What an optimal P, Q and G certificate looks like

Example 1: the molecule CH₃FO (SMILES COF), in 6-31G*

The molecule CH₃FO (SMILES COF). Its nuclei are fixed at these points, in Å:
C 0.218 1.109 0
O −0.58 −0.029 0
F 0.241 −1.189 0
H4 0.84 1.181 −0.898
H5 −0.52 1.913 0
H6 0.84 1.181 0.898
We keep 20 electrons in 45 localized RHF/6-31G* orbitals, and freeze 6 core electrons. Filled in Hartree–Fock: 1 = σ(C–O), 2 = σ(C–H4), 3 = σ(C–H5), 4 = σ(C–H6), 5 = sp(O), 6 = pz(O), 7 = σ(O–F), 8 = s(F), 9 = p(F), 10 = pz(F). Empty: 11 = σ*(C–O), 12 = σ*(C–H4), 13 = σ*(C–H5), 14 = σ*(C–H6), 15 = σ*(O–F). Outer (empty, and beyond the valence shells): 16–24 = s, px, py, pz, dxy, dyz, dz², dxz, dx²−y² on C; 25–33 = s, px, py, pz, dxy, dyz, dz², dxz, dx²−y² on O; 34–42 = s, px, py, pz, dxy, dyz, dz², dxz, dx²−y² on F; 43 = s on H4; 44 = s on H5; 45 = s on H6.

H is the Hamiltonian in these orbitals, defined by its integrals rounded to doubles, and E₀ is its lowest singlet energy, in this finite basis and not the continuum. Energies are in millihartree, measured from the Hartree–Fock energy, rounded to −213.75973 hartree. Hartree–Fock means the solution that our iterations reach, which need not be the lowest. Bounds are proved, rounding errors included, and other numbers are only computed. The bounds are rounded outwards, and the windows between them come from the printed numbers. A solve can stop short of its optimum, usually by under 0.1 millihartree, so two solves of the same program can differ slightly.

A lower bound L comes from a semidefinite program that writes H − L as a sum of squares, plus terms that vanish at this electron number and spin. The P, Q and G conditions supply the squares O†O in which O is a sum of terms a_p a_q (P), of terms a†_p a†_q (Q), or of terms a†_p a_q and a constant (G).

An upper bound comes from a trial state, for which we try two or more choices of orbitals and starting point, suggested by a rough solve of a larger program that also has squares of cubic operators, and keep the most promising. Apart from the bound, we compute the state's second-order perturbation correction, from a random sample of its terms if there are too many to sum.

A selected-CI trial state of about 1 million determinants in localized orbitals gives E₀ ≤ −501.1, and second-order perturbation theory would lower its energy by 13.9. P, Q and G give E₀ ≥ −673.4, so the window between the bounds is 172.3 wide.

Each condition splits into blocks by the spin of O. Singlet P has the terms b(p,q) = (a_p↑ a_q↓ + a_q↑ a_p↓)/√2 and b(p,p) = a_p↑ a_p↓, and singlet Q has their adjoints. Singlet G has e(p,q) = (a†_p↑ a_q↑ + a†_p↓ a_q↓)/√2. For a triplet block we show one spin component, which carries the weight of all three. Every term of G has its Hartree–Fock mean subtracted. A block's weight is the sum of its squared coefficients, its rank counts its orthogonal squares that weigh over 1 millihartree, and its slack is the mean of its squares in the trial state. The slacks add up to the window, apart from rounding. A spin multiplet of squares counts once in the rank, and in full in the weight.
block | rank | weight | slack
singlet P | 611 | 49000 | 24.49
triplet P | 481 | 110000 | 22.21
singlet Q | 30 | 3500 | 9.89
triplet Q | 4 | 430 | 1.74
singlet G | 344 | 85000 | 85.51
triplet G | 211 | 42000 | 28.41

Let Z be a block's Gram matrix, so that its squares sum to Σ Z_AB A†B over its terms A and B. A term's weight is Z_AA. Completing the square on A splits off Z_AA O†O, with O = Σ_B (Z_AB/Z_AA) B. The bound is tight only if O nearly annihilates the ground state. If Hartree–Fock dominates that state, O is built mostly of terms that annihilate Hartree–Fock, and uses the other terms X to cancel what correlation leaves. If X is nearly orthogonal to the rest of those, its best coefficient is about −Σ_B c_B ⟨X†B⟩/⟨X†X⟩, where the c_B are the coefficients of the terms that annihilate Hartree–Fock. Below, means are in the trial state, in thousandths.

Singlet P. Here are some of its heaviest terms.
term | orbitals | weight
b(24,24) | outer dx²−y²(C) | 340
b(29,29) | outer dxy(O) | 340
b(21,21) | outer dyz(C) | 330
b(22,22) | outer dz²(C) | 330
b(23,23) | outer dxz(C) | 320
b(31,31) | outer dz²(O) | 320
b(20,20) | outer dxy(C) | 310
b(33,33) | outer dx²−y²(O) | 300

Complete the square on b(24,24). The largest term of O that doesn't annihilate Hartree–Fock is X = b(3,3), for σ(C–H5), with ⟨X†X⟩ = 980. The largest that do are these.
term B | orbitals | coefficient | ⟨B†B⟩ | ⟨X†B⟩
b(24,24) | outer dx²−y²(C) | 1.00 | 0.28 | −11
b(20,20) | outer dxy(C) | 0.69 | 0.20 | −9
b(23,23) | outer dxz(C) | 0.31 | 0.27 | −6
b(21,21) | outer dyz(C) | 0.26 | 0.31 | −7
b(11,11) | σ*(C–O) | 0.15 | 6.6 | −11
b(13,13) | σ*(C–H5) | 0.15 | 6.7 | −78
These suggest −(−1.00·11 − 0.69·9 − 0.31·6 − 0.26·7 − 0.15·11 − 0.15·78)/980 = 0.035 for the coefficient of X, and the certificate has 0.067.
With only the terms that annihilate Hartree–Fock, ⟨O†O⟩ would be 4.6. With all its terms it is 2.6.

Complete the square on b(21,21). The largest term of O that doesn't annihilate Hartree–Fock is X = b(4,4), for σ(C–H6), with ⟨X†X⟩ = 980. The largest that do are these.
term B | orbitals | coefficient | ⟨B†B⟩ | ⟨X†B⟩
b(21,21) | outer dyz(C) | 1.00 | 0.31 | −9
b(22,22) | outer dz²(C) | 0.57 | 0.30 | −11
b(24,22) | outer dx²−y²(C) and outer dz²(C) | 0.34 | 0.083 | 3
b(23,23) | outer dxz(C) | 0.31 | 0.27 | −10
b(20,20) | outer dxy(C) | 0.30 | 0.20 | −5
b(24,24) | outer dx²−y²(C) | 0.27 | 0.28 | −5
These suggest −(−1.00·9 − 0.57·11 + 0.34·3 − 0.31·10 − 0.30·5 − 0.27·5)/980 = 0.021 for the coefficient of X, and the certificate has 0.061.
With only the terms that annihilate Hartree–Fock, ⟨O†O⟩ would be 5.1. With all its terms it is 2.9.

Triplet P. Here are some of its heaviest terms.
term | orbitals | weight
a31↑ a6↑ | outer dz²(O) and pz(O) | 1500
a40↑ a10↑ | outer dz²(F) and pz(F) | 1400
a32↑ a6↑ | outer dxz(O) and pz(O) | 1300
a30↑ a6↑ | outer dyz(O) and pz(O) | 1300
a37↑ a10↑ | outer pz(F) and pz(F) | 1300
a41↑ a10↑ | outer dxz(F) and pz(F) | 1300
a42↑ a9↑ | outer dx²−y²(F) and p(F) | 1300
a39↑ a10↑ | outer dyz(F) and pz(F) | 1200

Complete the square on a31↑ a6↑. Its largest terms are these.
term B | orbitals | coefficient | ⟨B†B⟩
a31↑ a6↑ | outer dz²(O) and pz(O) | 1.00 | 0.56
a32↑ a5↑ | outer dxz(O) and sp(O) | 0.31 | 1.5
a32↑ a1↑ | outer dxz(O) and σ(C–O) | −0.21 | 1.7
a30↑ a7↑ | outer dyz(O) and σ(O–F) | 0.21 | 1.8
a30↑ a1↑ | outer dyz(O) and σ(C–O) | −0.21 | 1.8
a32↑ a7↑ | outer dxz(O) and σ(O–F) | −0.16 | 1.8
a25↑ a6↑ | outer s(O) and pz(O) | −0.15 | 2.3
With only the terms that annihilate Hartree–Fock, ⟨O†O⟩ would be 0.32. With all its terms it is 0.31.

Complete the square on a39↑ a10↑. Its largest terms are these.
term B | orbitals | coefficient | ⟨B†B⟩
a39↑ a10↑ | outer dyz(F) and pz(F) | 1.00 | 0.70
a40↑ a9↑ | outer dz²(F) and p(F) | 0.48 | 1.2
a40↑ a7↑ | outer dz²(F) and σ(O–F) | 0.46 | 1.4
a38↑ a9↑ | outer dxy(F) and p(F) | −0.14 | 0.77
a40↑ a8↑ | outer dz²(F) and s(F) | −0.14 | 1.6
a42↑ a7↑ | outer dx²−y²(F) and σ(O–F) | 0.13 | 1.2
a40↑ a15↑ | outer dz²(F) and σ*(O–F) | −0.12 | 0.072
With only the terms that annihilate Hartree–Fock, ⟨O†O⟩ would be 0.30. With all its terms it is 0.30.

Singlet Q. Here are some of its heaviest terms.
term | orbitals | weight
b(8,8)† | s(F) | 370
b(10,8)† | pz(F) and s(F) | 250
b(9,8)† | p(F) and s(F) | 250
b(5,5)† | sp(O) | 240
b(1,1)† | σ(C–O) | 210
b(3,3)† | σ(C–H5) | 210
b(2,2)† | σ(C–H4) | 190
b(7,7)† | σ(O–F) | 190

Complete the square on b(8,8)†. The largest term of O that doesn't annihilate Hartree–Fock is X = b(15,15)†, for σ*(O–F), with ⟨X†X⟩ = 946. The largest that do are these.
term B | orbitals | coefficient | ⟨B†B⟩ | ⟨X†B⟩
b(8,8)† | s(F) | 1.00 | 2.2 | −23
b(9,9)† | p(F) | 0.45 | 3.7 | −16
b(10,10)† | pz(F) | 0.44 | 3.7 | −17
b(7,7)† | σ(O–F) | 0.16 | 22.7 | −137
b(15,7)† | σ*(O–F) and σ(O–F) | −0.15 | 19.3 | −24
These suggest −(−1.00·23 − 0.45·16 − 0.44·17 − 0.16·137 + 0.15·24)/946 = 0.059 for the coefficient of X, and the certificate has 0.081.
With only the terms that annihilate Hartree–Fock, ⟨O†O⟩ would be 9.7. With all its terms it is 4.9.

Triplet Q. Here are some of its heaviest terms.
term | orbitals | weight
a†15↑ a†7↑ | σ*(O–F) and σ(O–F) | 280
a†10↑ a†9↑ | pz(F) and p(F) | 50
a†11↑ a†1↑ | σ*(C–O) and σ(C–O) | 19

Complete the square on a†15↑ a†7↑. The largest term of O that doesn't annihilate Hartree–Fock is X = a†36↑ a†15↑, for outer py(F) and σ*(O–F), with ⟨X†X⟩ = 956. The largest that do are these.
term B | orbitals | coefficient | ⟨B†B⟩ | ⟨X†B⟩
a†15↑ a†7↑ | σ*(O–F) and σ(O–F) | 1.00 | 7.4 | −10
a†11↑ a†1↑ | σ*(C–O) and σ(C–O) | −0.24 | 6.6 | 0
a†38↑ a†8↑ | outer dxy(F) and s(F) | 0.15 | 7.8 | 0
a†34↑ a†8↑ | outer s(F) and s(F) | 0.15 | 5.4 | 0
a†8↑ a†7↑ | s(F) and σ(O–F) | −0.10 | 0.45 | 3
a†40↑ a†8↑ | outer dz²(F) and s(F) | 0.10 | 7.9 | 0
These suggest −(−1.00·10 − 0.10·3)/956 = 0.011 for the coefficient of X, and the certificate has 0.011.
With only the terms that annihilate Hartree–Fock, ⟨O†O⟩ would be 6.1. With all its terms it is 5.9.

Singlet G. Here are some of its heaviest terms.
term | orbitals | weight
e(10,37) | outer pz(F) → pz(F) | 940
e(8,34) | outer s(F) → s(F) | 930
e(10,40) | outer dz²(F) → pz(F) | 850
e(6,32) | outer dxz(O) → pz(O) | 770
e(9,42) | outer dx²−y²(F) → p(F) | 760
e(10,41) | outer dxz(F) → pz(F) | 760
e(10,39) | outer dyz(F) → pz(F) | 750
e(6,30) | outer dyz(O) → pz(O) | 750

Complete the square on e(10,37). The largest term of O that doesn't annihilate Hartree–Fock is X = e(15,7), for σ(O–F) → σ*(O–F), with ⟨X†X⟩ = 958. The largest that do are these.
term B | orbitals | coefficient | ⟨B†B⟩ | ⟨X†B⟩
e(10,37) | outer pz(F) → pz(F) | 1.00 | 10.1 | −47
e(8,34) | outer s(F) → s(F) | 0.61 | 4.3 | −27
e(9,35) | outer px(F) → p(F) | 0.42 | 6.6 | −37
e(9,36) | outer py(F) → p(F) | 0.28 | 3.3 | −26
e(10,10) | pz(F) | −0.28 | 14.4 | 0
These suggest −(−1.00·47 − 0.61·27 − 0.42·37 − 0.28·26)/958 = 0.090 for the coefficient of X, and the certificate has 0.135.
With only the terms that annihilate Hartree–Fock, ⟨O†O⟩ would be 57.7. With all its terms it is 2.9.

Complete the square on e(10,41). The largest term of O that doesn't annihilate Hartree–Fock is X = e(41,10), for pz(F) → outer dxz(F), with ⟨X†X⟩ = 989. The largest that do are these.
term B | orbitals | coefficient | ⟨B†B⟩ | ⟨X†B⟩
e(10,41) | outer dxz(F) → pz(F) | 1.00 | 1.7 | −17
e(9,40) | outer dz²(F) → p(F) | −0.60 | 0.66 | 16
e(9,42) | outer dx²−y²(F) → p(F) | 0.54 | 1.9 | −16
e(9,38) | outer dxy(F) → p(F) | 0.41 | 1.4 | −12
e(7,38) | outer dxy(F) → σ(O–F) | 0.40 | 1.2 | −11
These suggest −(−1.00·17 − 0.60·16 − 0.54·16 − 0.41·12 − 0.40·11)/989 = 0.045 for the coefficient of X, and the certificate has 0.067.
With only the terms that annihilate Hartree–Fock, ⟨O†O⟩ would be 11.7. With all its terms it is 2.0.

Triplet G. Here are some of its heaviest terms.
term | orbitals | weight
a†3↓ a44↑ | outer s(H5) → σ(C–H5) | 600
a†4↓ a45↑ | outer s(H6) → σ(C–H6) | 600
a†6↓ a31↑ | outer dz²(O) → pz(O) | 590
a†10↓ a40↑ | outer dz²(F) → pz(F) | 580
a†10↓ a41↑ | outer dxz(F) → pz(F) | 540
a†9↓ a42↑ | outer dx²−y²(F) → p(F) | 540
a†6↓ a32↑ | outer dxz(O) → pz(O) | 530
a†10↓ a39↑ | outer dyz(F) → pz(F) | 530

Complete the square on a†3↓ a44↑. The largest term of O that doesn't annihilate Hartree–Fock is X = a†13↓ a3↑, for σ(C–H5) → σ*(C–H5), with ⟨X†X⟩ = 982. The largest that do are these.
term B | orbitals | coefficient | ⟨B†B⟩ | ⟨X†B⟩
a†3↓ a44↑ | outer s(H5) → σ(C–H5) | 1.00 | 0.83 | 6
a†3↓ a13↑ | σ*(C–H5) → σ(C–H5) | 0.43 | 7.0 | 78
a†3↓ a16↑ | outer s(C) → σ(C–H5) | 0.19 | 0.12 | −2
a†3↓ a20↑ | outer dxy(C) → σ(C–H5) | −0.16 | 0.35 | −6
a†3↓ a22↑ | outer dz²(C) → σ(C–H5) | −0.15 | 0.26 | −3
a†3↓ a25↑ | outer s(O) → σ(C–H5) | −0.11 | 0.050 | 0
These suggest −(1.00·6 + 0.43·78 − 0.19·2 + 0.16·6 + 0.15·3)/982 = −0.041 for the coefficient of X, and the certificate has −0.048.
With only the terms that annihilate Hartree–Fock, ⟨O†O⟩ would be 2.7. With all its terms it is 0.26.

Complete the square on a†4↓ a45↑. The largest term of O that doesn't annihilate Hartree–Fock is X = a†14↓ a4↑, for σ(C–H6) → σ*(C–H6), with ⟨X†X⟩ = 982. The largest that do are these.
term B | orbitals | coefficient | ⟨B†B⟩ | ⟨X†B⟩
a†4↓ a45↑ | outer s(H6) → σ(C–H6) | 1.00 | 0.87 | 6
a†4↓ a14↑ | σ*(C–H6) → σ(C–H6) | 0.40 | 7.1 | 79
a†4↓ a16↑ | outer s(C) → σ(C–H6) | 0.18 | 0.13 | −2
a†4↓ a23↑ | outer dxz(C) → σ(C–H6) | 0.13 | 0.37 | 6
a†4↓ a28↑ | outer pz(O) → σ(C–H6) | −0.11 | 0.10 | −2
These suggest −(1.00·6 + 0.40·79 − 0.18·2 + 0.13·6 + 0.11·2)/982 = −0.039 for the coefficient of X, and the certificate has −0.046.
With only the terms that annihilate Hartree–Fock, ⟨O†O⟩ would be 2.6. With all its terms it is 0.25.

Example 2: methoxyamine with its H4–C–O–N dihedral at 30°, in 6-31G*

The definitions and methods carry over from above, with every symbol now referring to this example.

Methoxyamine (CH₅NO, SMILES CON), turned about its C–O bond so that the dihedral H4–C–O–N is 30° (from 180°). Its nuclei are fixed at these points, in Å:
C 0.406 0.404 −1.05
O 0.414 −0.363 0.133
N −0.752 −0.081 0.916
H4 −0.645 0.549 −1.289
H5 0.893 1.371 −0.896
H6 0.907 −0.126 −1.866
H7 −1.225 −0.974 1.048
H8 −0.412 0.232 1.824
We keep 20 electrons in 49 localized RHF/6-31G* orbitals, and freeze 6 core electrons. Filled in Hartree–Fock: 1 = σ(C–O), 2 = σ(C–H4), 3 = σ(C–H5), 4 = σ(C–H6), 5 = sp(O), 6 = p(O), 7 = σ(O–N), 8 = sp(N), 9 = σ(N–H7), 10 = σ(N–H8). Empty: 11 = σ*(C–O), 12 = σ*(C–H4), 13 = σ*(C–H5), 14 = σ*(C–H6), 15 = σ*(O–N), 16 = σ*(N–H7), 17 = σ*(N–H8). Outer (empty, and beyond the valence shells): 18–26 = s, px, py, pz, dxy, dyz, dz², dxz, dx²−y² on C; 27–35 = s, px, py, pz, dxy, dyz, dz², dxz, dx²−y² on O; 36–44 = s, px, py, pz, dxy, dyz, dz², dxz, dx²−y² on N; 45 = s on H4; 46 = s on H5; 47 = s on H6; 48 = s on H7; 49 = s on H8.

Energies are in millihartree, measured from the Hartree–Fock energy, rounded to −170.00014 hartree.

A selected-CI trial state of about 1.9 million determinants in localized orbitals gives E₀ ≤ −490.0, and second-order perturbation theory would lower its energy by 19.5. P, Q and G give E₀ ≥ −671.9, so the window between the bounds is 181.9 wide.

block | rank | weight | slack
singlet P | 759 | 56000 | 26.85
triplet P | 608 | 110000 | 22.81
singlet Q | 28 | 2600 | 8.60
triplet Q | 2 | 150 | 0.69
singlet G | 377 | 86000 | 93.76
triplet G | 224 | 42000 | 29.10

Singlet P. Here are some of its heaviest terms.
term | orbitals | weight
b(43,43) | outer dxz(N) | 340
b(41,41) | outer dyz(N) | 330
b(44,44) | outer dx²−y²(N) | 330
b(40,40) | outer dxy(N) | 330
b(22,22) | outer dxy(C) | 320
b(25,25) | outer dxz(C) | 320
b(34,34) | outer dxz(O) | 320
b(26,26) | outer dx²−y²(C) | 310

Complete the square on b(43,43). The largest term of O that doesn't annihilate Hartree–Fock is X = b(8,8), for sp(N), with ⟨X†X⟩ = 977. The largest that do are these.
term B | orbitals | coefficient | ⟨B†B⟩ | ⟨X†B⟩
b(43,43) | outer dxz(N) | 1.00 | 0.39 | −11
b(42,42) | outer dz²(N) | 0.64 | 0.40 | −12
b(44,42) | outer dx²−y²(N) and outer dz²(N) | −0.37 | 0.16 | −1
b(44,44) | outer dx²−y²(N) | 0.33 | 0.47 | −14
b(40,40) | outer dxy(N) | 0.33 | 0.45 | −14
b(41,41) | outer dyz(N) | 0.32 | 0.56 | −15
b(15,15) | σ*(O–N) | 0.15 | 14.0 | −29
These suggest −(−1.00·11 − 0.64·12 + 0.37·1 − 0.33·14 − 0.33·14 − 0.32·15 − 0.15·29)/977 = 0.038 for the coefficient of X, and the certificate has 0.075.
With only the terms that annihilate Hartree–Fock, ⟨O†O⟩ would be 6.5. With all its terms it is 4.2.

Complete the square on b(41,41). The largest term of O that doesn't annihilate Hartree–Fock is X = b(8,8), for sp(N), with ⟨X†X⟩ = 977. The largest that do are these.
term B | orbitals | coefficient | ⟨B†B⟩ | ⟨X†B⟩
b(41,41) | outer dyz(N) | 1.00 | 0.56 | −15
b(42,42) | outer dz²(N) | 0.66 | 0.40 | −12
b(44,42) | outer dx²−y²(N) and outer dz²(N) | 0.39 | 0.16 | −1
b(40,40) | outer dxy(N) | 0.33 | 0.45 | −14
b(44,44) | outer dx²−y²(N) | 0.33 | 0.47 | −14
b(43,43) | outer dxz(N) | 0.33 | 0.39 | −11
b(17,17) | σ*(N–H8) | 0.13 | 7.2 | −18
These suggest −(−1.00·15 − 0.66·12 − 0.39·1 − 0.33·14 − 0.33·14 − 0.33·11 − 0.13·18)/977 = 0.039 for the coefficient of X, and the certificate has 0.081.
With only the terms that annihilate Hartree–Fock, ⟨O†O⟩ would be 7.0. With all its terms it is 4.5.

Triplet P. Here are some of its heaviest terms.
term | orbitals | weight
a46↑ a3↑ | outer s(H5) and σ(C–H5) | 1200
a47↑ a4↑ | outer s(H6) and σ(C–H6) | 1200
a45↑ a2↑ | outer s(H4) and σ(C–H4) | 1200
a35↑ a6↑ | outer dx²−y²(O) and p(O) | 1100
a32↑ a6↑ | outer dyz(O) and p(O) | 1100
a31↑ a6↑ | outer dxy(O) and p(O) | 1100
a49↑ a10↑ | outer s(H8) and σ(N–H8) | 1100
a48↑ a9↑ | outer s(H7) and σ(N–H7) | 1100

Complete the square on a46↑ a3↑. Its largest terms are these.
term B | orbitals | coefficient | ⟨B†B⟩
a46↑ a3↑ | outer s(H5) and σ(C–H5) | 1.00 | 0.075
a13↑ a3↑ | σ*(C–H5) and σ(C–H5) | 0.45 | 2.0
a46↑ a6↑ | outer s(H5) and p(O) | −0.14 | 1.2
a22↑ a3↑ | outer dxy(C) and σ(C–H5) | 0.13 | 0.85
a26↑ a3↑ | outer dx²−y²(C) and σ(C–H5) | −0.10 | 0.86
a46↑ a4↑ | outer s(H5) and σ(C–H6) | −0.08 | 1.1
a29↑ a3↑ | outer py(O) and σ(C–H5) | −0.08 | 5.3
With only the terms that annihilate Hartree–Fock, ⟨O†O⟩ would be 0.10. With all its terms it is 0.11.

Complete the square on a47↑ a4↑. Its largest terms are these.
term B | orbitals | coefficient | ⟨B†B⟩
a47↑ a4↑ | outer s(H6) and σ(C–H6) | 1.00 | 0.062
a14↑ a4↑ | σ*(C–H6) and σ(C–H6) | 0.45 | 1.6
a25↑ a4↑ | outer dxz(C) and σ(C–H6) | −0.12 | 0.94
a23↑ a4↑ | outer dyz(C) and σ(C–H6) | 0.10 | 0.81
a22↑ a4↑ | outer dxy(C) and σ(C–H6) | −0.09 | 1.1
a47↑ a3↑ | outer s(H6) and σ(C–H5) | −0.09 | 1.1
With only the terms that annihilate Hartree–Fock, ⟨O†O⟩ would be 0.09. With all its terms it is 0.10.

Singlet Q. Here are some of its heaviest terms.
term | orbitals | weight
b(5,5)† | sp(O) | 240
b(9,9)† | σ(N–H7) | 230
b(4,4)† | σ(C–H6) | 210
b(1,1)† | σ(C–O) | 210
b(3,3)† | σ(C–H5) | 200
b(2,2)† | σ(C–H4) | 200
b(7,7)† | σ(O–N) | 190
b(8,8)† | sp(N) | 140

Complete the square on b(5,5)†. The largest term of O that doesn't annihilate Hartree–Fock is X = b(15,15)†, for σ*(O–N), with ⟨X†X⟩ = 965. The largest that do are these.
term B | orbitals | coefficient | ⟨B†B⟩ | ⟨X†B⟩
b(5,5)† | sp(O) | 1.00 | 4.8 | −23
b(6,6)† | p(O) | 0.30 | 4.9 | −18
b(7,7)† | σ(O–N) | 0.14 | 12.4 | −99
b(1,1)† | σ(C–O) | 0.14 | 7.5 | −9
b(15,7)† | σ*(O–N) and σ(O–N) | 0.13 | 17.7 | 7
b(11,1)† | σ*(C–O) and σ(C–O) | −0.11 | 14.3 | 0
b(5,1)† | sp(O) and σ(C–O) | 0.11 | 2.0 | −3
These suggest −(−1.00·23 − 0.30·18 − 0.14·99 − 0.14·9 + 0.13·7 − 0.11·3)/965 = 0.044 for the coefficient of X, and the certificate has 0.066.
With only the terms that annihilate Hartree–Fock, ⟨O†O⟩ would be 9.1. With all its terms it is 4.9.

Triplet Q. Here are some of its heaviest terms.
term | orbitals | weight
a†15↑ a†7↑ | σ*(O–N) and σ(O–N) | 86
a†11↑ a†1↑ | σ*(C–O) and σ(C–O) | 21
a†6↑ a†5↑ | p(O) and sp(O) | 11

Complete the square on a†15↑ a†7↑. The largest term of O that doesn't annihilate Hartree–Fock is X = a†28↑ a†15↑, for outer px(O) and σ*(O–N), with ⟨X†X⟩ = 972. The largest that do are these.
term B | orbitals | coefficient | ⟨B†B⟩ | ⟨X†B⟩
a†15↑ a†7↑ | σ*(O–N) and σ(O–N) | 1.00 | 7.5 | 7
a†11↑ a†1↑ | σ*(C–O) and σ(C–O) | −0.49 | 6.5 | 0
a†16↑ a†9↑ | σ*(N–H7) and σ(N–H7) | −0.26 | 5.5 | 0
a†17↑ a†10↑ | σ*(N–H8) and σ(N–H8) | −0.25 | 5.5 | 0
a†15↑ a†1↑ | σ*(O–N) and σ(C–O) | 0.16 | 15.8 | 0
a†15↑ a†5↑ | σ*(O–N) and sp(O) | 0.15 | 9.4 | 0
These suggest −(1.00·7)/972 = −0.007 for the coefficient of X, and the certificate has −0.008.
With only the terms that annihilate Hartree–Fock, ⟨O†O⟩ would be 7.9. With all its terms it is 7.8.

Singlet G. Here are some of its heaviest terms.
term | orbitals | weight
e(6,35) | outer dx²−y²(O) → p(O) | 660
e(6,32) | outer dyz(O) → p(O) | 640
e(6,31) | outer dxy(O) → p(O) | 640
e(1,11) | σ*(C–O) → σ(C–O) | 630
e(7,15) | σ*(O–N) → σ(O–N) | 630
e(3,46) | outer s(H5) → σ(C–H5) | 620
e(4,47) | outer s(H6) → σ(C–H6) | 610
e(10,17) | σ*(N–H8) → σ(N–H8) | 610

Complete the square on e(6,35). The largest term of O that doesn't annihilate Hartree–Fock is X = e(35,6), for p(O) → outer dx²−y²(O), with ⟨X†X⟩ = 986. The largest that do are these.
term B | orbitals | coefficient | ⟨B†B⟩ | ⟨X†B⟩
e(6,35) | outer dx²−y²(O) → p(O) | 1.00 | 1.6 | −15
e(5,31) | outer dxy(O) → sp(O) | −0.57 | 0.86 | 16
e(7,31) | outer dxy(O) → σ(O–N) | 0.47 | 0.86 | −13
e(1,32) | outer dyz(O) → σ(C–O) | 0.38 | 0.97 | −9
e(7,34) | outer dxz(O) → σ(O–N) | 0.22 | 1.1 | −5
e(5,5) | sp(O) | 0.22 | 16.8 | 0
These suggest −(−1.00·15 − 0.57·16 − 0.47·13 − 0.38·9 − 0.22·5)/986 = 0.035 for the coefficient of X, and the certificate has 0.062.
With only the terms that annihilate Hartree–Fock, ⟨O†O⟩ would be 12.2. With all its terms it is 3.3.

Complete the square on e(6,32). The largest term of O that doesn't annihilate Hartree–Fock is X = e(32,6), for p(O) → outer dyz(O), with ⟨X†X⟩ = 986. The largest that do are these.
term B | orbitals | coefficient | ⟨B†B⟩ | ⟨X†B⟩
e(6,32) | outer dyz(O) → p(O) | 1.00 | 1.5 | −14
e(1,33) | outer dz²(O) → σ(C–O) | −0.48 | 1.1 | 14
e(5,33) | outer dz²(O) → sp(O) | 0.38 | 0.50 | −9
e(5,34) | outer dxz(O) → sp(O) | 0.34 | 0.54 | −8
e(7,34) | outer dxz(O) → σ(O–N) | −0.31 | 1.1 | 9
e(7,31) | outer dxy(O) → σ(O–N) | −0.30 | 0.86 | 7
e(7,33) | outer dz²(O) → σ(O–N) | 0.28 | 0.79 | −7
e(1,35) | outer dx²−y²(O) → σ(C–O) | −0.26 | 0.40 | 6
These suggest −(−1.00·14 − 0.48·14 − 0.38·9 − 0.34·8 − 0.31·9 − 0.30·7 − 0.28·7 − 0.26·6)/986 = 0.036 for the coefficient of X, and the certificate has 0.060.
With only the terms that annihilate Hartree–Fock, ⟨O†O⟩ would be 12.6. With all its terms it is 3.1.

Triplet G. Here are some of its heaviest terms.
term | orbitals | weight
a†9↓ a48↑ | outer s(H7) → σ(N–H7) | 660
a†10↓ a49↑ | outer s(H8) → σ(N–H8) | 660
a†2↓ a45↑ | outer s(H4) → σ(C–H4) | 640
a†4↓ a47↑ | outer s(H6) → σ(C–H6) | 610
a†3↓ a46↑ | outer s(H5) → σ(C–H5) | 610
a†6↓ a35↑ | outer dx²−y²(O) → p(O) | 420
a†6↓ a32↑ | outer dyz(O) → p(O) | 410
a†6↓ a31↑ | outer dxy(O) → p(O) | 410

Complete the square on a†9↓ a48↑. The largest term of O that doesn't annihilate Hartree–Fock is X = a†16↓ a9↑, for σ(N–H7) → σ*(N–H7), with ⟨X†X⟩ = 981. The largest that do are these.
term B | orbitals | coefficient | ⟨B†B⟩ | ⟨X†B⟩
a†9↓ a48↑ | outer s(H7) → σ(N–H7) | 1.00 | 0.61 | 9
a†9↓ a16↑ | σ*(N–H7) → σ(N–H7) | 0.37 | 7.2 | 77
a†9↓ a38↑ | outer py(N) → σ(N–H7) | −0.20 | 0.49 | 7
a†9↓ a40↑ | outer dxy(N) → σ(N–H7) | 0.18 | 0.35 | 4
a†9↓ a36↑ | outer s(N) → σ(N–H7) | 0.16 | 0.26 | −4
a†9↓ a44↑ | outer dx²−y²(N) → σ(N–H7) | −0.16 | 0.35 | −4
a†9↓ a42↑ | outer dz²(N) → σ(N–H7) | −0.14 | 0.30 | −3
These suggest −(1.00·9 + 0.37·77 − 0.20·7 + 0.18·4 − 0.16·4 + 0.16·4 + 0.14·3)/981 = −0.038 for the coefficient of X, and the certificate has −0.046.
With only the terms that annihilate Hartree–Fock, ⟨O†O⟩ would be 2.2. With all its terms it is 0.30.

Complete the square on a†6↓ a32↑. The largest term of O that doesn't annihilate Hartree–Fock is X = a†15↓ a5↑, for sp(O) → σ*(O–N), with ⟨X†X⟩ = 965. The largest that do are these.
term B | orbitals | coefficient | ⟨B†B⟩ | ⟨X†B⟩
a†6↓ a32↑ | outer dyz(O) → p(O) | 1.00 | 0.53 | 3
a†1↓ a33↑ | outer dz²(O) → σ(C–O) | −0.51 | 0.27 | 0
a†5↓ a33↑ | outer dz²(O) → sp(O) | 0.40 | 0.47 | 7
a†5↓ a34↑ | outer dxz(O) → sp(O) | 0.36 | 0.44 | 3
a†7↓ a34↑ | outer dxz(O) → σ(O–N) | −0.36 | 0.25 | −3
a†7↓ a31↑ | outer dxy(O) → σ(O–N) | −0.32 | 0.27 | −1
These suggest −(1.00·3 + 0.40·7 + 0.36·3 + 0.36·3 + 0.32·1)/965 = −0.009 for the coefficient of X, and the certificate has −0.027.
With only the terms that annihilate Hartree–Fock, ⟨O†O⟩ would be 1.6. With all its terms it is 1.3.